When do the charges 2 and −3 bind the state (1,0,0)?

An electron in ℝ³ has H = −½Δ − 2/r_A + 3/r_B in atomic units, with A and B fixed R apart. In ξ = (r_A+r_B)/R and η = (r_B−r_A)/R, that state has axial angular momentum m = 0, one node in ξ and no node in η. We enclose the critical distance R* beyond which its energy E is negative.

Bounds are rounded outwards (lower ones down, upper ones up). Gaps and percentages come from the printed bounds, and the last table's shares are rounded down.

Far apart it is A's n = 2 parabolic state with n₁ = 1 and n₂ = 0, and E ≈ −1/2 + 3/R − 9/(2R²), whose first two terms cancel at R = 6. By scaling, a level once bound stays so as R grows. At zero energy, 2r_Ar_B·H splits into X = −∂(ξ²−1)∂ + Rξ and Y = −∂(1−η²)∂ − 5Rη. The state is bound exactly when X's second eigenvalue α and Y's lowest β have α + β < 0.
Put κ² = 2R and x = κ(ξ−1). Expand in Laguerre functions, f = e^(−x/2) Σ cₖLₖ(x). X is the diagonal κ(2k+1) + κ²/2 + ¼, plus D†D with D = x d/dx + ½. D†D is a sum of squares, Σ ¼[k·cₖ₋₁ − (k+1)cₖ₊₁]². On series Σ (2l+1)uₗPₗ(η) of Legendre polynomials, Y has the form Σ [(2l+1)(l²+l−5R)uₗ² + 5R(l+1)(uₗ−uₗ₊₁)²]. Dropping squares lowers every eigenvalue, setting coefficients to zero raises it, and the negative pivots of Gaussian elimination count a form's negative eigenvalues. Forms are shown rounded, but their pivots come from the exact ones.

Take κ = 2.7, so R = 3.645, and drop the squares that reach k ≥ 4 or l ≥ 5. X − 13 leaves a tail ≥ 15.1 and
−6.405c₀² − 1.005c₁² + 4.395c₂² + 9.795c₃² + 0.25c₁² + 0.25(c₀ − 2c₂)² + 0.25(2c₁ − 3c₃)²,
with the pivots −6.16 (c₀), 0.245 (c₁), 5.44 (c₂), 2.86 (c₃), so α ≥ 13. Y + 13 leaves a tail ≥ 24.7 and this matrix:
l | diagonal | to l+1 | pivot
0 | 13 | −18.23 | 13.0
1 | 45 | −36.45 | 19.4
2 | 95 | −54.68 | 26.7
3 | 175 | −72.9 | 63.0
4 | 205.9 | – | 122
With no negative pivot, β ≥ −13, so R* ≥ 3.645.

Take κ = 2.8, so R = 3.92, and zero the coefficients with k ≥ 4 or l ≥ 5. X − 13.8 leaves the form
−6.83c₀² − 1.23c₁² + 4.37c₂² + 9.97c₃² + 0.25c₁² + 0.25(c₀ − 2c₂)² + 0.25(2c₁ − 3c₃)² + 0.25(3c₂)² + 0.25(4c₃)²,
with the pivots −6.58 (c₀), 0.0200 (c₁), 7.66 (c₂), −96.3 (c₃), so α < 13.8. Y + 13.8 leaves this matrix:
l | diagonal | to l+1 | pivot
0 | 13.8 | −19.6 | 13.8
1 | 47.4 | −39.2 | 19.6
2 | 99 | −58.8 | 20.4
3 | 180.6 | −78.4 | 11.5
4 | 304.2 | – | −229
With one negative pivot, β < −13.8, so R* < 3.92.

With R tuned, longer cuts close in on R*:
Laguerre terms | Legendre terms | R* ≥ | R* < | gap/R* | time
3 | 2 | 1.97 | 7.46 | 143% | 10 ms
3 | 3 | 2.73 | 4.32 | 41% | 10 ms
4 | 4 | 3.62 | 3.89 | 7.0% | 10 ms
4 | 5 | 3.799 | 3.844 | 1.2% | 10 ms
6 | 6 | 3.8352 | 3.8374 | 0.057% | 20 ms
9 | 7 | 3.837001 | 3.837098 | 0.0025% | 20 ms
13 | 8 | 3.8370810 | 3.8370822 | 3.1×10⁻⁵% | 30 ms
The estimate 6 was 56% too large.

Past 3.84, separation at E < 0 encloses the energy:
R | E | share of −1/2, at least | large-R series
4.2 | [−0.0227, −0.0226] | 4.5% | −0.0408
5 | [−0.0690, −0.0689] | 13% | −0.0800
6.1 | [−0.123, −0.122] | 24% | −0.129
7.7 | [−0.183, −0.182] | 36% | −0.186
12 | [−0.281, −0.280] | 56% | −0.281
19 | [−0.355, −0.354] | 70% | −0.355